Grand potential of free fermions on the triangular lattice with two types of bond at T = 1

The infinite triangular lattice has sites A, B and C in each cell (r₁,r₂). With a bare letter meaning cell 0, the bonds of type 1 are the translates of A–B(−1,0), A–B(0,−1), A–C, A–C(0,−1), B–C and B–C(1,0); those of type 2 are the translates of A–B, A–C(1,−1) and B–C(1,−1). Spinless fermions hop with the one-particle matrix h, whose elements are −3 on type 1 and −1 on type 2, with site energies 1 on A and −1 on B, C measured from the chemical potential. With Boltzmann's constant 1, bound W = −1/6 − T ln 2 − Ω, where Ω is the grand potential per site.

Bounds are rounded outwards (lower ones down, upper ones up), and the gaps between them come from the printed numbers.

Over h's eigenvalues ε, Ω = ⟨ε⟩/2 − T⟨ln 2cosh(ε/2T)⟩. So W is the mean of g(x) = ln cosh((1/2)√x) over the spectrum of x = h². As a sum of T ln(1 + x/ν²) over Matsubara frequencies ν, g has derivatives of alternating sign. The largest absolute row sum of h is 15, so x ≤ 225.

Summing the squares in a row of hᵏ gives the diagonal of h²ᵏ.
At A, h²: 4×3² + 3×1² = 39; h⁴: 39² + 8×12² + 2×10² + 2×9² + 2×6² + 4×3² = 3143; h⁶: 4×246² + 2×158² + 125² + 2×99² + 2×72² + 4×66² + 4×63² + 8×45² + 4×15² + 6×9² = 388473.
At B and C, h²: 4×3² + 3×1² = 39; h⁴: 39² + 2×18² + 7×12² + 10² + 2×9² + 2×6² + 4×3² = 3547; h⁶: 2×252² + 2×246² + 241² + 160² + 158² + 2×108² + 2×99² + 2×96² + 2×90² + 4×63² + 8×45² + 4×15² + 6×9² = 467709.

For k = 0, 1, …, the moments mₖ = ⟨xᵏ⟩ begin 1, 39, 10237/3, 441297, 203124797/3, 11224770369. The means of (225 − x)xᵏ begin 186, 16088/3, 326478, 94750678/3, 4009589406.

A Gauss, Radau or Lobatto rule replaces the spectrum by a few weighted nodes with the same moments up to order K, fixing none, one or both ends of x's range as nodes. The others are the roots of a polynomial that is orthogonal under the weight which vanishes at those ends. The rule integrates a Hermite interpolant of g, whose remainder has one sign, so rules with a node at 0 give lower bounds and the others upper bounds.
K = 1: Lobatto gives (62/75) g(0) + (13/75) g(225), so W ≥ 1.179.
   Gauss gives g(39), so W ≤ 2.432.
K = 2: Radau gives 0.5543 g(0) + 0.4457 g(87.50), so W ≥ 1.775.
   Radau gives 0.9482 g(8044/279) + 0.05184 g(225) ≈ 1.893 + 0.353, so W ≤ 2.246.
K = 3: Lobatto gives 0.4352 g(0) + 0.5367 g(60.88) + 0.02811 g(225) ≈ 0 + 1.722 + 0.191, so W ≥ 1.913.
   Gauss, from the roots of 8511x² − 1386972x + 25049539, gives 0.8494 g(20.69) + 0.1506 g(142.3) ≈ 1.352 + 0.794, so W ≤ 2.146.
K = 4: Radau, from the roots of x² − 203.855x + 6521.10, gives 0.3041 g(0) + 0.60465 g(39.733) + 0.09124 g(164.1) ≈ 0 + 1.4877 + 0.5212, so W ≥ 2.008.
   Radau, from the roots of x² − 129.0x + 1964, gives 0.7898 g(17.64) + 0.1955 g(111.4) + 0.01466 g(225) ≈ 1.123 + 0.896 + 0.100, so W ≤ 2.119.

Gaps are relative to the last row's midpoint, W ≈ 2.06, and some odd K are skipped.
K | W ≥ | W ≤ | gap/W
5 | 2.029 | 2.091 | 3.0%
6 | 2.045 | 2.080 | 1.7%
7 | 2.049 | 2.069 | 0.97%
8 | 2.054 | 2.066 | 0.58%
10 | 2.0569 | 2.0608 | 0.19%
12 | 2.0579 | 2.0594 | 0.073%
14 | 2.05835 | 2.05885 | 0.024%
16 | 2.05851 | 2.05870 | 0.0092%
18 | 2.058569 | 2.058640 | 0.0034%
20 | 2.058591 | 2.058619 | 0.0014%
These rules and 20 exact moments took 0.2 s. The high-temperature series begins with about 4.875 − 17.77 + 153.2 − 1784 ≈ −1644, with growing terms. Over a range of T, K = 8 gives:
T | W ≥ | W ≤
4 | 1.030292 | 1.030294
2 | 1.58524 | 1.58568
1 | 2.054 | 2.066
1/2 | 2.332 | 2.379
1/4 | 2.473 | 2.550

Now reverse the hopping's sign on the B–C(1,0) bonds.
At A, h²: 4×3² + 3×1² = 39; h⁴: 39² + 5×12² + 10² + 2×9² + 8² + 5×6² + 4×3² = 2783; h⁶: 234² + 3×210² + 2×86² + 57² + 5×45² + 3×27² + 19² + 15² + 11×9² + 4×6² + 3×3² = 219057.
At B, h²: 4×3² + 3×1² = 39; h⁴: 39² + 18² + 3×12² + 10² + 2×9² + 5×6² + 4×3² = 2755; h⁶: 234² + 216² + 210² + 168² + 97² + 88² + 86² + 5×45² + 3×27² + 2×24² + 2×18² + 15² + 2×12² + 14×9² + 3² = 214053.
At C, h²: 4×3² + 3×1² = 39; h⁴: 39² + 18² + 2×12² + 2×9² + 8² + 8×6² + 4×3² = 2683; h⁶: 216² + 2×210² + 168² + 97² + 88² + 86² + 57² + 4×45² + 4×27² + 6×18² + 2×15² + 11×9² + 2×3² = 205197.
The moments become 1, 39, 8221/3, 212769, 52728317/3, 1518608049, …, first differing at m₂. With the same K for both models, it takes K = 5 to prove that this raises Ω, by W ≤ 2.028 against the old bound, W ≥ 2.029.